Does a sum of classical squares stay positive?

(a) On the line, with [x, p] = i, let H be the Weyl-ordered operator with the symbol h = (2x² + p² − 1)² + (1/4)(x²)². Prove or refute the claim H ≥ 0, and enclose E₀, the infimum of ⟨H⟩.
(b) As in (a), with h = (2x² + p² − 1)² + (1/2)(x²)².
(c) As in (a), with h = (2x² + p² − 1)² + (x²)².

Bounds are rounded outwards (lower ones down, upper ones up). Gaps and percentages come from the rounded numbers as printed.

(a) Expanded, h = 17x⁴/4 + 4x²p² + p⁴ − 4x² − 2p² + 1. Weyl ordering turns x²p² into px²p − 1/2. So H = p⁴ + 4px²p − 2p² + (17/4)x⁴ − 4x² − 1.

H is real, so take ψ real. Products are reduced by parts: ∫fψψ′ = −½∫f′ψ², ∫fψ′ψ″ = −½∫f′ψ′² and ∫fψψ″ = ∫(½f″ψ² − fψ′²).

The squares
  ‖ψ″ − 2x²ψ + (11/8)ψ‖² = ⟨p⁴ + 4px²p − (11/4)p² + 4x⁴ − (11/2)x² − 135/64⟩
  (1/4)‖x²ψ − (1/2)ψ‖² = ⟨(1/4)x⁴ − (1/4)x² + 1/16⟩
  (3/4)‖ψ′ + (3/2)xψ‖² = ⟨(3/4)p² + (27/16)x² − 9/8⟩
  (1/16)‖xψ‖² = ⟨(1/16)x²⟩
add up to ⟨H − 139/64⟩, so E₀ ≥ 139/64 > 2.171.

The state e^(−3x²/4) has ⟨p⁴⟩ = 27/16, ⟨px²p⟩ = 3/4, ⟨p²⟩ = 3/4, ⟨x⁴⟩ = 1/3 and ⟨x²⟩ = 1/3, so E₀ ≤ 27/16 + 3 − 3/2 + 17/12 − 4/3 − 1 = 109/48 < 2.271.

So 2.171 ≤ E₀ ≤ 2.271, a gap of 4.4% of |E₀|. Numerically (uncertified) E₀ ≈ 2.2633. On the same scale the lower bound misses it by 4.1%, and the upper by 0.34%. The claim holds here. It can fail: the symbol x²p² gives px²p − 1/2, whose infimum is −1/4.

(b) Expanded, h = 9x⁴/2 + 4x²p² + p⁴ − 4x² − 2p² + 1. So H = p⁴ + 4px²p − 2p² + (9/2)x⁴ − 4x² − 1.

The squares
  ‖ψ″ − 2x²ψ + (17/12)ψ‖² = ⟨p⁴ + 4px²p − (17/6)p² + 4x⁴ − (17/3)x² − 287/144⟩
  (1/2)‖x²ψ − (1/2)ψ‖² = ⟨(1/2)x⁴ − (1/2)x² + 1/8⟩
  (5/6)‖ψ′ + (8/5)xψ‖² = ⟨(5/6)p² + (32/15)x² − 4/3⟩
  (1/30)‖xψ‖² = ⟨(1/30)x²⟩
add up to ⟨H − 317/144⟩, so E₀ ≥ 317/144 > 2.2013.

The state e^(−3x²/4) has ⟨p⁴⟩ = 27/16, ⟨px²p⟩ = 3/4, ⟨p²⟩ = 3/4, ⟨x⁴⟩ = 1/3 and ⟨x²⟩ = 1/3, so E₀ ≤ 27/16 + 3 − 3/2 + 3/2 − 4/3 − 1 = 113/48 < 2.3542.

So 2.2013 ≤ E₀ ≤ 2.3542, a gap of 6.5% of |E₀|. Numerically (uncertified) E₀ ≈ 2.35136. On the same scale the lower bound misses it by 6.4%, and the upper by 0.12%. The claim holds here.

(c) Expanded, h = 5x⁴ + 4x²p² + p⁴ − 4x² − 2p² + 1. So H = p⁴ + 4px²p − 2p² + 5x⁴ − 4x² − 1.

The squares
  ‖ψ″ − 2x²ψ + (3/2)ψ‖² = ⟨p⁴ + 4px²p − 3p² + 4x⁴ − 6x² − 7/4⟩
  ‖x²ψ − (1/6)ψ‖² = ⟨x⁴ − (1/3)x² + 1/36⟩
  ‖ψ′ + (3/2)xψ‖² = ⟨p² + (9/4)x² − 3/2⟩
  (1/12)‖xψ‖² = ⟨(1/12)x²⟩
add up to ⟨H − 20/9⟩, so E₀ ≥ 20/9 > 2.222.

Mixing xψ′ into the squares does better:
  ‖ψ″ + (67/30)x²ψ + (29/10)xψ′ + (3/2)ψ‖² = ⟨p⁴ + (1183/300)px²p − (59/10)p² + (4489/900)x⁴ − (1273/100)x² + 71/30⟩
  (11/900)‖x²ψ + (21/11)xψ′ − (15/11)ψ‖² = ⟨(49/1100)px²p + (11/900)x⁴ − (31/300)x² + 3/55⟩
  (2/165)‖xψ′ + (5/4)ψ‖² = ⟨(2/165)px²p + 1/264⟩
  (39/10)‖ψ′ + (176/117)xψ‖² = ⟨(39/10)p² + (15488/1755)x² − 88/15⟩
  (29/3510)‖xψ‖² = ⟨(29/3510)x²⟩
These add up to ⟨H − 293/120⟩, so E₀ ≥ 293/120 > 2.441.

The state e^(−3x²/4) has ⟨p⁴⟩ = 27/16, ⟨px²p⟩ = 3/4, ⟨p²⟩ = 3/4, ⟨x⁴⟩ = 1/3 and ⟨x²⟩ = 1/3, so E₀ ≤ 27/16 + 3 − 3/2 + 5/3 − 4/3 − 1 = 121/48 < 2.521.

So 2.441 ≤ E₀ ≤ 2.521, a gap of 3.2% of |E₀|. Numerically (uncertified) E₀ ≈ 2.5179. On the same scale the lower bounds 2.222 and 2.441 miss it by 12% and 3.1%, and the upper by 0.12%. The claim holds here.